Stark shift of N-bromodimethylamine at 50 kV/cm

Treat N-bromodimethylamine (SMILES CN(C)Br) as a rigid rotor with principal axes a, b and c, ignoring nuclear spin and any torsion or inversion (whose tunnelling can average away a component of a real dipole). Its calculated dipole (B3LYP/def2-SVPD) is 1.83 D along the a axis and 0.68 D along the c axis. With no angular momentum about the field, a state is a function of the field's direction n = (x, y, z) in the frame (a, b, c). In GHz, with its rounded rotational constants, a coupling of 0.5034 per D·kV/cm and L = −i n×∇ on the unit sphere,

H = 8.95 L_x² + 3.04 L_y² + 2.4 L_z² − 46.1x − 17.1z.

Bound its lowest eigenvalue E, and how well 50 kV/cm orients the dipole. All claims are about this model, not about experiment.

Bounds, including derived ones and any figure marked "at least", are rounded outwards (lower ones down, upper ones up), and the field term's minimum is rounded down. Gaps and percentages come from the printed bounds.

The field term alone gives E ≥ −49.1693. To use the kinetic energy, take Barta's bound E ≥ min Hψ/ψ with ψ = exp(k·n). The linear part of this local energy is (5.44k_x − 46.1)x + (11.99k_z − 17.1)z, when k_y = 0, and the rest is −8.95(n×k)_x² − 3.04(n×k)_y² − 2.4(n×k)_z². Cancelling the linear part, with k ≈ (8.47, 0, 1.43), proves E ≥ −225, worse than before. The better choice k = (2.49, 0, 0.682) has

Hψ/ψ ≈ −32.5544x − 8.9228z − 1.414x² + 10.3249xz − 19.0431y² − 18.8483z².

Add 20.268(x² + y² + z² − 1), which is zero, and complete the squares:

18.85(x + 0.2738z − 0.8633)² + 1.225y² + 0.006148(z − 0.7334)² − 34.3239.

Done in exact fractions, this gives E ≥ −34.324.

From above, k = (2.8, 0, 0.74) has |⟨n⟩| = coth 2|k| − 1/(2|k|) = 0.8273748, with |k| = 2.896135, and energy (0.8273748/2.896135)(2.72·2.8² + 5.995·0.74² − 46.1·2.8 − 17.1·0.74). Hence E ≤ −33.460.

For a convergent ladder, keep the spherical harmonics up to J, and within the rest replace the field term by its minimum, about −49.1693. That lowers H and leaves only shell J + 1 coupled; higher shells lie above 2.4(J + 2)(J + 3) − 49.1693. At J = 0 the coupled levels solve E = −46.1²/[3(−43.73 − E)] − 17.1²/[3(−37.18 − E)], the rest of shell 1 lies at −37.82, and the bound is the least of all these.

J | lower | Ritz (upper) | gap/|E| | time
0 | −58 | 0 | 173% | 5 ms
1 | −49 | −25 | 72% | 6 ms
2 | −37.7 | −31.9 | 17% | 4 ms
3 | −33.74 | −33.32 | 1.3% | 5 ms
4 | −33.506 | −33.487 | 0.057% | 5 ms
5 | −33.49837 | −33.49782 | 0.0016% | 8 ms
6 | −33.498204 | −33.498193 | 3.3×10⁻⁵% | 10 ms
7 | −33.498201 | −33.498200 | 3.0×10⁻⁶% | 10 ms

So the exponentials miss E by 2.5% from below and 0.11% from above, and the ladder passes them at J = 3 and J = 4. Second-order perturbation theory, −(46.1²/5.44 + 17.1²/11.99)/3 = −138, is too low by at least 100. Harmonic libration about the field, with quanta 17.29 and 17.72, gives half their sum less 49.1693, or −31.66, too high by at least 1.8. Taken alone, the dipole along a gives [−31.666, −31.665] and the dipole along c gives [−6.1012, −6.1011]; their sum is too low by at least 4.2.

E is concave in the field, and its slope against the relative field is −√(46.1² + 17.1²)⟨cos⟩, for the angle between dipole and field. At 49.5 and 50.5 kV/cm it is at least −33.09395 and −33.9029, against at most −33.4982 midway. So (−33.09395 + 33.4982)/0.01 ≤ √(46.1² + 17.1²)⟨cos⟩ ≤ (−33.4982 + 33.9029)/0.01, and for N-bromodimethylamine ⟨cos⟩ lies in [0.82215, 0.82308]. The last Ritz state has ⟨n⟩ = (0.799, 0, 0.212), uncertified, for a dipole along (0.938, 0, 0.348). The next eigenvalue of this H, 5.44 above E without a field, lies in [−12.18903, −12.18901] by the last row's matrices, which is 21.3091 to 21.3092 above it.

Gaps and ratios use the printed bounds unless stated. Intermediate decimals and uncertified values are each rounded from full precision, but the libration estimate uses the printed ones. The comparisons with E use the table's best bounds, which are tighter than the worked exponentials'.